The saturation field of the spin-½ Heisenberg distorted diamond chain

Each cell n ∈ ℤ has spins aₙ, bₙ and cₙ of length ½ (ħ = 1), and

H = H₀ − h Sᶻ_total, with H₀ = Σₙ [aₙ·bₙ + cₙ·aₙ₊₁ + 2 bₙ·cₙ − 2 (aₙ·cₙ + bₙ·aₙ₊₁)].

Bracket h_sat, the least h at which the polarized state is a ground state.

Bounds are rounded outwards (lower ones down, upper ones up), but values after ≈ are rounded to the nearest.

The polarized state has ⟨H₀⟩ = 2 × 1/4 + 2 × 1/4 − 2 × 2 × 1/4 = 0 per cell. A magnon (one spin lowered by a step) of momentum k costs an eigenvalue of h + T, where the Hermitian matrix T has

T_aa = 1, T_bb = −0.5, T_cc = −0.5, T_ab = 0.5 − e^(−ik), T_ac = −1 + 0.5 e^(−ik), T_bc = 1.

With u = cos k, det(h + T) = h³ + 2uh − 4.25h + 1.5u − 1.5. This is h(h − 1.5)(h + 1.5) at k = 0 and (h + 0.5)(h² − 0.5h − 6) at k = π. Over all k, the largest root in h occurs at k = π. Below it a magnon lowers the energy, so h_sat ≥ h₁ = (1 + √97)/4 ≈ 2.71221.

For each spin let ν = ½ − Sᶻ and β = S⁺. Then, summing the quadratic form over sites, H = const + β†(h + T)β + V, with

V = Σₙ [ν(aₙ)ν(bₙ) + ν(cₙ)ν(aₙ₊₁) + 2 ν(bₙ)ν(cₙ) − 2 [ν(aₙ)ν(cₙ) + ν(bₙ)ν(aₙ₊₁)]].

Magnons attract through ν(aₙ)ν(cₙ) and ν(bₙ)ν(aₙ₊₁), so h₁ might not suffice.

From above, H is the sum of the translates of

K = a₁·b₁ + c₁·a₂ + 2 b₁·c₁ − 2 (a₁·c₁ + b₁·a₂) − h[(1/2) (aᶻ₁ + aᶻ₂) + bᶻ₁ + cᶻ₁],

whose polarized state lies below all its states with 1, 2, 3 and 4 magnons beyond h ≈ 2.712214, 2.030, 1.097 and 0.000, so h_sat ≤ 2.71222.

So 2.71221 ≤ h_sat ≤ 2.71222, which is within 0.00001 of h₁.

With coupling g on aₙ·cₙ + bₙ·aₙ₊₁, the cluster a₁…c₂ confirms each h₁ as h_sat to 0.00001:

g | h₁ | reached at
−0.5 | 2.75 | k = π
−1 | 1 + √3 ≈ 2.7321 | k = π
−3 | (−1 + √41)/2 ≈ 2.7016 | k = π
−4 | (−5 + √249)/4 ≈ 2.6949 | k = π
−6 | (−11 + √473)/4 ≈ 2.6871 | k = π